When does the well e^(−r) − e^(−2r) first bind in the s wave? Pointwise and averaged bounds

Take H = −∇² − g v(r) (ħ = 1, mass ½) in the continuum in three dimensions, with v(r) = e^(−r) − e^(−2r). Bound states with ℓ = 0 appear at g = g₁, g₂, …. Write the radial function at zero energy as f/r, and bound g₁ by iterating from f₀ = 1. Compare the start 1 − e^(−2r), and the case of v multiplied by e^(−r).

Bounds are rounded outwards (lower ones down, upper ones up), and Temple's parameter ρ is rounded down. Errors and gaps come from the printed numbers.

Let h = Gf be the bounded solution of −h″ = v f with h(0) = 0. G has a positive kernel and eigenvalues 1/gⱼ, so g₁ lies between the extremes of f/Gf for any positive f (Collatz–Wielandt). Put fₙ₊₁ = Gfₙ.

v f₀ = e^(−r) − e^(−2r)
f₁ = 3/4 − e^(−r) + e^(−2r)/4
f₀/f₁ has its minimum 1/(3/4) = 4/3 ≈ 1.3333 at r = ∞, and diverges at r = 0. Indeed f₀ − (4/3)f₁ = z(4 − z)/3 ≥ 0, with z = e^(−r).
v f₁ = 3e^(−r)/4 − 7e^(−2r)/4 + 5e^(−3r)/4 − e^(−4r)/4
f₂ = 251/576 − 3e^(−r)/4 + 7e^(−2r)/16 − 5e^(−3r)/36 + e^(−4r)/64
f₁/f₂ has its minimum (3/4)/(251/576) = 432/251 ≈ 1.7211 at r = ∞, and has its maximum, from the slopes, (1/2)/(11/48) = 24/11 ≈ 2.1818 at r = 0. Indeed f₁ − (432/251)f₂ = z(1 − z)(292 − 213z + 27z²)/1004 ≥ 0, with z = e^(−r).
v f₂ = 251e^(−r)/576 − 683e^(−2r)/576 + 19e^(−3r)/16 − 83e^(−4r)/144 + 89e^(−5r)/576 − e^(−6r)/64
f₃ = 4627/19200 − 251e^(−r)/576 + 683e^(−2r)/2304 − 19e^(−3r)/144 + 83e^(−4r)/2304 − 89e^(−5r)/14400 + e^(−6r)/2304
f₂/f₃ has its minimum (251/576)/(4627/19200) = 25100/13881 ≈ 1.8082 at r = ∞, and has its maximum, from the slopes, (11/48)/(59/480) = 110/59 ≈ 1.8644 at r = 0. Then f₄ is found in the same way, but not written out.

G is symmetric, so aᵢ₊ⱼ = ∫₀^∞ v fᵢ fⱼ dr depends only on i + j, and each aₖ/aₖ₊₁ is a Rayleigh quotient above g₁.
a₀ = 1 − 1/2 = 1/2 = 0.5
a₁ = 3/4 − 7/8 + 5/12 − 1/16 = 11/48 ≈ 0.2291667, a₀/a₁ = 24/11 ≈ 2.181818
a₂ = 251/576 − 683/1152 + 19/48 − 83/576 + 89/2880 − 1/384 = 59/480 ≈ 0.1229167, a₁/a₂ = 110/59 ≈ 1.864407
a₃ = 129737/1935360 ≈ 0.06703507, a₂/a₃ = 237888/129737 ≈ 1.833617
a₄ = 425549/11612160 ≈ 0.03664684, a₃/a₄ = 778422/425549 ≈ 1.829218

Temple's inequality needs a number ρ ≤ g₂. Here Tr G = ∫ r v dr = 3/4 = 0.75, so g₁ ≤ a₁/a₂ ≤ 1.865 gives g₂ ≥ 1/(3/4 − 1/1.865) ≥ 4.67. With ρ = 4.67, g₁ ≥ (ρaₖ₊₁ − aₖ)/(ρaₖ₊₂ − aₖ₊₁) if the numerator is positive, and k = 0 gives about 0.570208/0.344854. The row for fₙ gives the extremes of fₙ₋₁/fₙ, and then Temple's lower and Rayleigh's upper bound from the unrounded moments up to a₂ₙ, each pair with its relative gap.

iterate | least ratio | greatest | gap/g₁ | Temple | Rayleigh | gap/g₁
f₁ | 1.33 | none | open | 1.65 | 1.865 | 12%
f₂ | 1.72 | 2.19 | 26% | 1.8263 | 1.82922 | 0.16%
f₃ | 1.808 | 1.865 | 3.1% | 1.828346 | 1.828419 | 0.0040%
f₄ | 1.8248 | 1.8337 | 0.49% | 1.8283954 | 1.82839731 | 0.00010%

A validated node count gives 1.828396728 < g₁ < 1.828396729, and g₂ ≈ 11.15. Measured from the middle of that interval, the last step divided the least ratio's error by 5.7 and Rayleigh's by 38. Knowing g₂ ≥ 11.1 would raise Temple's bound at f₂ to 1.828350, and cut its error from 0.11% to 0.0026%.

Starting instead from f₀ = 1 − e^(−2r):
v f₀ = e^(−r) − e^(−2r) − e^(−3r) + e^(−4r)
f₁ = 101/144 − e^(−r) + e^(−2r)/4 + e^(−3r)/9 − e^(−4r)/16
f₀/f₁ has its minimum 1/(101/144) = 144/101 ≈ 1.4257 at r = ∞, and has its maximum, from the slopes, 2/(5/12) = 24/5 = 4.8 at r = 0. Indeed f₀ − (144/101)f₁ = z(1 − z)(144 + 7z − 9z²)/101 ≥ 0, with z = e^(−r).
v f₁ = 101e^(−r)/144 − 245e^(−2r)/144 + 5e^(−3r)/4 − 5e^(−4r)/36 − 25e^(−5r)/144 + e^(−6r)/16
f₂ = 77/192 − 101e^(−r)/144 + 245e^(−2r)/576 − 5e^(−3r)/36 + 5e^(−4r)/576 + e^(−5r)/144 − e^(−6r)/576
f₁/f₂ has its minimum (101/144)/(77/192) = 404/231 ≈ 1.7489 at r = ∞, and has its maximum, from the slopes, (5/12)/(5/24) = 2 at r = 0.
a₀ = 1 − 1/2 − 2/3 + 1/2 + 1/5 − 1/6 = 11/30 ≈ 0.3666667
a₁ = 101/144 − 245/288 + 79/432 + 25/64 − 41/144 + 29/864 + 25/1008 − 1/128 = 4597/24192 ≈ 0.1900215, a₀/a₁ = 44352/22985 ≈ 1.929606
a₂ = 74821/725760 ≈ 0.1030933, a₁/a₂ = 137910/74821 ≈ 1.843199
So a₁/a₂ gives g₁ ≤ 1.844, an error of 0.85% instead of 2.0%, and f₁/f₂ lies between 1.748 and 2.00, a gap of 14% instead of 26%.

For v multiplied by e^(−r), from f₀ = 1:
v f₀ = e^(−2r) − e^(−3r)
f₁ = 5/36 − e^(−2r)/4 + e^(−3r)/9
f₀/f₁ has its minimum 1/(5/36) = 36/5 = 7.2 at r = ∞, and diverges at r = 0. Indeed f₀ − (36/5)f₁ = z²(9 − 4z)/5 ≥ 0, with z = e^(−r).
v f₁ = 5e^(−2r)/36 − 5e^(−3r)/36 − e^(−4r)/4 + 13e^(−5r)/36 − e^(−6r)/9
f₂ = 649/43200 − 5e^(−2r)/144 + 5e^(−3r)/324 + e^(−4r)/64 − 13e^(−5r)/900 + e^(−6r)/324
f₁/f₂ has its minimum (5/36)/(649/43200) = 6000/649 ≈ 9.2450 at r = ∞, and has its maximum, from the slopes, (1/6)/(31/2160) = 360/31 ≈ 11.613 at r = 0. Indeed f₁ − (6000/649)f₂ = z²(1 − z)(4977 + 2765z − 7360z² + 2000z³)/70092 ≥ 0, with z = e^(−r).
a₀ = 1/2 − 1/3 = 1/6 ≈ 0.1666667
a₁ = 5/72 − 5/108 − 1/16 + 13/180 − 1/54 = 31/2160 ≈ 0.01435185, a₀/a₁ = 360/31 ≈ 11.61290
a₂ = 235/163296 ≈ 0.001439104, a₁/a₂ = 11718/1175 ≈ 9.972766
a₃ ≈ 0.00014658899, a₂/a₃ ≈ 9.817275
a₄ ≈ 0.000014964757, a₃/a₄ ≈ 9.795614
Tr G = 5/36 ≈ 0.13889 and g₁ ≤ a₁/a₂ ≤ 9.973 allow ρ = 25.8. Temple's quotient at f₂ is about 0.00234289/0.000239502, so the moments give 9.7823 ≤ g₁ ≤ 9.7957, while f₁/f₂ lies between 9.24 and 11.62. These gaps are 0.14% and 24% of the node count's g₁ ≈ 9.792.